Free energy of the spin-½ Kitaev–Heisenberg model on the square–octagon lattice at T = 10

The infinite square–octagon lattice has sites A, B, C and D in each cell (x,y). With a bare letter meaning cell 0, the bonds of type 1 are the translates of A–B and C–D; those of type 2 are the translates of A–C and B–D; those of type 3 are the translates of A–D(0,−1) and B–C(−1,0). Each site has Pauli matrices X, Y, Z, and H is the sum of −5 XᵢXⱼ − YᵢYⱼ − ZᵢZⱼ over bonds of type 1, −XᵢXⱼ − 5 YᵢYⱼ − ZᵢZⱼ over bonds of type 2 and −XᵢXⱼ − YᵢYⱼ − 5 ZᵢZⱼ over bonds of type 3. Bound f = −T ln tr e^(−H/T) per site.

Bounds are rounded outwards (lower ones down, upper ones up). Gaps and their scale Δ come from the printed numbers, and Δ is rounded up.

Cover the lattice with copies of a tile of N sites. The product of their Gibbs states gives Nf ≤ −T ln tr e^(−H_tile/T) + ⟨cut bonds⟩ (Gibbs–Bogoliubov). For a lower bound, put bonds related by H's symmetries in one class, and divide each coupling in the tile by the share of its class that the tiles keep. H is then the mean of that tiling's symmetric images, and as f is concave in H, Nf is at least the scaled tile's free energy.

The tile 1 = A, 2 = B, 3 = C, 4 = D has these levels.
even number of ↓: 2 − 2√73, −2 − 2√33, −4, 0 (×2), 4, −2 + 2√33, 2 + 2√73
odd number of ↓: −12 (×2), −8 (×2), 8 (×2), 12 (×2)
The trace is e^(1.51) + e^(1.35) + 2e^(6/5) + 2e^(4/5) + e^(2/5) + … ≈ 25.664, and the cut bonds average zero, so f ≤ −8.1127. It lacks a class of bond, and so gives no lower bound.

These are the bounds from the most compact tiles found, with times that leave out that search.
N | bonds kept | f ≥ | f ≤ | time
4 | 4 of 6 | – | −8.1127 | 0.01 s
8 | 9 of 12 | −9.5231 | −8.2345 | 0.05 s

Now order the sites by y, then x, then letter. Give each a shield, a few earlier sites, and let h be its bonds to earlier sites. By strong subadditivity, f is at least the mean over sites of ⟨h⟩ − T[S(site and shield) − S(shield)]. Each term alone is at least −T ln λmax(R), where R is e^(−h/T) traced over the site.
A has the earlier neighbour D(0,−1), and R = 2.267. Its shield then grows by C(−1,0), D(1,−1), D(−1,0).
B has the earlier neighbours A, C(−1,0), and R has eigenvalues 2.352, 2.563 (×2), 2.715. Its shield then grows by D(1,−1), D(−1,0).
C has the earlier neighbour A, and R = 2.267. Its shield then grows by B, D(1,−1), D(2,−1).
D has the earlier neighbours C, B, and R has eigenvalues 2.352, 2.563 (×2), 2.715. Its shield then grows by D(−1,0), D(−2,0).
So −(5/2) ln(2.267 × 2.715 × 2.267 × 2.715) gives f ≥ −9.09. The Markov entropy decomposition instead minimizes that mean over density matrices that agree wherever their images under H's symmetries overlap, with shields grown to k sites. Its gap to the best tiling's f ≤ −8.2345 is given relative to Δ = 1.81, the most that the best lower bound lets f lie below −T ln 2.
k | unknown averages | f ≥ | gap/Δ | time
1 | 10 | −8.8024 | 31% | 0.2 s
2 | 13 | −8.7616 | 29% | 0.1 s
3 | 111 | −8.7549 | 29% | 0.3 s
4 | 443 | −8.7348 | 28% | 0.9 s

These are some uncertified averages in the density matrices that attain those bounds, with a dash where none of them holds the sites.
average | k = 1 | k = 2 | k = 4
⟨XX⟩ on A, B | 0.426 | 0.416 | 0.411
⟨YY⟩ on A, B | 0.095 | 0.067 | 0.066
⟨ZZ⟩ on A, B | 0.065 | 0.064 | 0.050
⟨XX⟩ on A, D(0,−1) | 0.069 | 0.053 | 0.053
⟨ZZ⟩ on A, D(0,−1) | 0.435 | 0.440 | 0.423
⟨XX⟩ on A, C(−1,0) | 0.153 | 0.034 | 0.032
⟨XX⟩ on D(0,−1), C(−1,0) | – | 0.035 | 0.002
⟨XX⟩ on C, B | 0.198 | 0.065 | 0.061

For comparison, the high-temperature series −T ln 2 − (81/4)T⁻¹ + (15/2)T⁻² + (3237/8)T⁻³ is no bound. It is set beside the bounds on f here.
T | k = 3 ≥ | tiles ≤ | series
40 | −28.226 | −28.098 | −28.221
20 | −14.840 | −14.583 | −14.806
10 | −8.755 | −8.234 | −8.477
5 | −6.489 | −5.506 | −3.979
5/2 | −5.834 | −4.419 | 17.263